How low can the lattice energy of rigid-ion NaNbP₂ be, over all crystal structures?

Ions are modelled as classical hard spheres with central point charges: Na⁺ of radius 1 Å, Nb⁵⁺ of radius 0.65 Å and P³⁻ of radius 2.1 Å. Two ions that don't overlap have the energy Z_i Z_j/r, with r in Å, so the unit is e²/(4πε₀ Å), about 14.4 eV. The radii only define a model, which needn't reproduce a real compound. Bound E₀, the infimum of the Ewald energy per formula unit over all periodic arrangements with the composition NaNbP₂, at any density and with any cell.

Bounds are rounded outwards (lower ones down, upper ones up). Gaps come from the printed bounds.

Onsager spreads each charge over its ion's surface. By Newton's theorem no pair energy changes, and the total with the self-energies Z²/(2R) is a nonnegative field energy. So E₀ ≥ −(1/1 + 25/0.65 + 18/2.1)/2 ≈ −(1 + 38.4615 + 8.5714)/2 ≥ −24.1. Shells of like sign may overlap, since that only lowers their repulsion. So the cations' shells can grow by δ if the anions' shrink by δ. The best δ solves 1/(1 + δ)² + 25/(0.65 + δ)² = 18/(2.1 − δ)², and δ = 0.85 gives E₀ ≥ −(1/1.85 + 25/1.5 + 18/1.25)/2 ≈ −(0.5405 + 16.6667 + 14.4)/2 ≥ −15.81.

The contact distances are Na–Na 2, Na–Nb 1.65, Na–P 3.1, Nb–Nb 1.3, Nb–P 2.75, P–P 4.2, and the radius ratios are 0.48 and 0.31. Each structure type (or its antitype) below has its free parameters tuned within a range and is shrunk until ions touch. Only the nearest shells are listed.
type | P around Na | P around Nb | touching, to 0.5% | volume (Å³) | E, at most
chalcopyrite (c/a = 2.1) | 4 at 3.10, 4 at 5.24 | 4 at 2.75, 4 at 5.43 | Na–P, Nb–P | 152 | −12.172
γ-LiFeO₂ (c/a = 1.94) | 6 at 3.11–3.12, 8 at 5.28 | 2 at 2.92, 4 at 3.11 | Na–P, P–P | 117 | −11.872
α-NaFeO₂ (c/a = 5.21) | 6 at 3.10, 6 at 5.22 | 6 at 2.97, 6 at 5.15 | Na–P, P–P | 112 | −11.763
The first is I-42d with a = 6.619 and c/a = 2.1, Na at (0, 0, 0), Nb at (0, 0, 1/2), P at (0.297, 1/4, 1/8).
The chalcopyrite type lies 3.638 above the better smearing bound. No shells overlap in it, so all of that is field energy.

More generally, replace each pair energy by a smooth h_ij(r) that is no larger beyond contact. If the matrix of Fourier transforms ĥ_ij(k) is positive semidefinite, the sum of h over all pairs and self-pairs is a sum of squares over k, so E₀ ≥ −[h_NaNa(0) + h_NbNb(0) + 2h_PP(0)]/2. A semidefinite program takes h_ij as a Gaussian-smoothed pair energy plus a polynomial in r² times a Gaussian, and interval arithmetic verifies it. Its dual is the relaxed optimum, a set of neighbour shells (uncertified, and counted only above 0.02 neighbours) that no crystal need have. Gaps are relative to the best lattice energy found.
method | P touching Na | P touching Nb | h_NaNa(0), h_NbNb(0), h_PP(0) | lower bound | gap | seconds (per Gaussian width)
ionic radii | – | – | 1.000, 38.462, 4.286 | −24.1 | 98% | –
shifted radii | – | – | 0.541, 16.667, 7.200 | −15.81 | 30% | –
degree 3 | 1.28 | 6.78 | 0.424, 12.388, 7.186 | −13.60 | 12% | 0.9
degree 7 | 1.16 | 6.03 | 0.413, 12.091, 6.942 | −13.20 | 8.4% | 1.9
degree 15 | 1.14 | 5.95 | 0.414, 12.119, 6.882 | −13.149 | 8.0% | 3.8
degree 23 | 1.14 | 5.94 | 0.4142, 12.1185, 6.8811 | −13.148 | 8.0% | 4.8
So −13.148 ≤ E₀ ≤ −12.172.

nearest shells | relaxed optimum | chalcopyrite type
Na around Na | 7.44 at 5.33, 1.36 at 6.45 | 4 at 4.80, 4 at 6.62
Nb around Na | 0.82 at 4.99, 2.56 at 8.14 | 4 at 4.68, 4 at 4.80
P around Na | 1.14 at 3.10, 2.78 at 5.66 | 4 at 3.10, 4 at 5.24
Nb around Nb | 11 at 4.66, 3.11 at 5.65 | 4 at 4.80, 4 at 6.62
P around Nb | 5.94 at 2.75, 17.9 at 5.30 | 4 at 2.75, 4 at 5.43
P around P | 12.8 at 4.20, 10 at 6.34 | 2 at 4.26, 4 at 4.60
Without the hard cores between like charges, the bound falls to −14.11, and the optimum has P–P pairs at 3.30.